A particle in a wavy disc with the harmonics 1 and 5

A hard wall follows (0.8ρ cos t, ρ sin t), with ρ = 1 + 0.3 cos t + 0.1 cos 5t. Bound the lowest eigenvalue λ of the continuum −∇² inside.

Bounds, including those on the sums u and v, are rounded outwards (lower ones down, upper ones up). Percentages come from the printed bounds.

The area is 0.84π, so Faber–Krahn gives λ ≥ 6.884. In polar coordinates, these two sums solve −∇²ψ = k²ψ exactly, for k = 2.63 and 2.83:

u = J₀(2.63r) + 0.76 J₁(2.63r) cos θ − 0.3 J₂(2.63r) cos 2θ + 0.15 J₃(2.63r) cos 3θ − 1.2 J₄(2.63r) cos 4θ + 11 J₅(2.63r) cos 5θ − 19 J₆(2.63r) cos 6θ
v = J₀(2.83r) + 0.95 J₁(2.83r) cos θ − 0.24 J₂(2.83r) cos 2θ + 0.48 J₃(2.83r) cos 3θ − 1.6 J₄(2.83r) cos 4θ + 7.1 J₅(2.83r) cos 5θ − 9.2 J₆(2.83r) cos 6θ

Along the part of the wall that symmetry doesn't repeat, with each term rounded to four decimals and left out if that gives zero:

t | r, θ | u on the wall | v on the wall
0° | 1.120, 0.0° | −0.2411 + 0.2729 − 0.1455 + 0.0449 − 0.1499 + 0.4381 − 0.1963 = 0.0231 | −0.3121 + 0.2598 − 0.1163 + 0.1623 − 0.2486 + 0.3840 − 0.1402 = −0.0111
15° | 1.072, 18.5° | −0.1931 + 0.2905 − 0.1147 + 0.0234 − 0.0359 − 0.0164 + 0.0559 = 0.0097 | −0.2714 + 0.2938 − 0.0932 + 0.0856 − 0.0600 − 0.0145 + 0.0401 = −0.0196
30° | 1.002, 35.8° | −0.1137 + 0.2838 − 0.0438 − 0.0109 + 0.0845 − 0.2713 + 0.0882 = 0.0168 | −0.1999 + 0.3061 − 0.0363 − 0.0402 + 0.1425 − 0.2408 + 0.0637 = −0.0049
45° | 1.034, 51.3° | −0.1505 + 0.2070 + 0.0310 − 0.0347 + 0.1053 − 0.0714 − 0.0784 = 0.0083 | −0.2336 + 0.2175 + 0.0255 − 0.1276 + 0.1767 − 0.0632 − 0.0564 = −0.0611
60° | 1.145, 65.2° | −0.2636 + 0.1068 + 0.0946 − 0.0449 + 0.0255 + 0.3985 − 0.1886 = 0.1283 | −0.3302 + 0.0977 + 0.0750 − 0.1615 + 0.0422 + 0.3482 − 0.1344 = −0.0630
75° | 1.160, 77.9° | −0.2768 + 0.0510 + 0.1331 − 0.0282 − 0.1106 + 0.4420 + 0.0708 = 0.2813 | −0.3404 + 0.0453 + 0.1049 − 0.1012 − 0.1825 + 0.3855 + 0.0504 = −0.0380
90° | 1.000, 90.0° | −0.1108 + 0.1387 − 0.1047 + 0.1062 = 0.0294 | −0.1972 + 0.1151 − 0.1765 + 0.0766 = −0.1820
105° | 0.816, 102.1° | 0.1409 − 0.0897 + 0.1051 + 0.0136 − 0.0348 − 0.0933 + 0.0102 = 0.0520 | 0.0509 − 0.1072 + 0.0909 + 0.0516 − 0.0598 − 0.0842 + 0.0075 = −0.0503
120° | 0.763, 114.8° | 0.2198 − 0.1836 + 0.0689 + 0.0188 + 0.0066 − 0.0653 − 0.0199 = 0.0453 | 0.1329 − 0.2236 + 0.0602 + 0.0718 + 0.0114 − 0.0592 − 0.0146 = −0.0211
135° | 0.777, 128.7° | 0.1981 − 0.2723 + 0.0239 + 0.0184 + 0.0399 + 0.0197 − 0.0160 = 0.0117 | 0.1102 − 0.3299 + 0.0208 + 0.0701 + 0.0689 + 0.0179 − 0.0117 = −0.0537
150° | 0.706, 144.2° | 0.3063 − 0.3586 − 0.0302 + 0.0048 + 0.0250 + 0.0548 + 0.0123 = 0.0144 | 0.2244 − 0.4443 − 0.0267 + 0.0185 + 0.0435 + 0.0499 + 0.0091 = −0.1256
165° | 0.558, 161.5° | 0.5303 − 0.3986 − 0.0536 − 0.0049 − 0.0036 + 0.0008 + 0.0014 = 0.0718 | 0.4678 − 0.5113 − 0.0482 − 0.0190 − 0.0063 + 0.0007 + 0.0010 = −0.1153
180° | 0.480, 180.0° | 0.6396 − 0.3903 − 0.0522 − 0.0057 − 0.0073 − 0.0086 − 0.0016 = 0.1739 | 0.5892 − 0.5074 − 0.0473 − 0.0223 − 0.0129 − 0.0079 − 0.0012 = −0.0098

A fine grid with a bound on the second derivative proves u ≥ 0.0059 and v ≤ −0.0046 on the whole wall. As v(0) = 1, a nodal domain of v lies inside, so λ ≤ 2.83² = 8.0089. If u were negative somewhere inside, that nodal domain would have the level 2.63², and so by Faber–Krahn an area of at least 0.8360π. For r ≤ 0.1, |Jₘ(x)| ≤ (x/2)ᵐ/m! gives u ≥ J₀(0.263) − 0.103 > 0. The remaining area 0.83π is too small. So u is positive, and by Barta λ ≥ 2.63² = 6.9169. Linear programs for the coefficients, which must leave a margin for the gaps in the grid, give:

highest order | lower | upper | gap/upper | time
0 | 4.18 | none found | – | 90 ms
1 | 5.00 | 9.07 | 45% | 0.2 s
2 | 5.95 | 8.68 | 31% | 0.2 s
4 | 6.21 | 8.24 | 25% | 0.4 s
7 | 7.04 | 7.87 | 11% | 0.7 s
11 | 7.22 | 7.64 | 5.5% | 1.1 s
17 | 7.29 | 7.57 | 3.7% | 1.5 s

The best lower bound, 7.29, beats Faber–Krahn by 5.9%.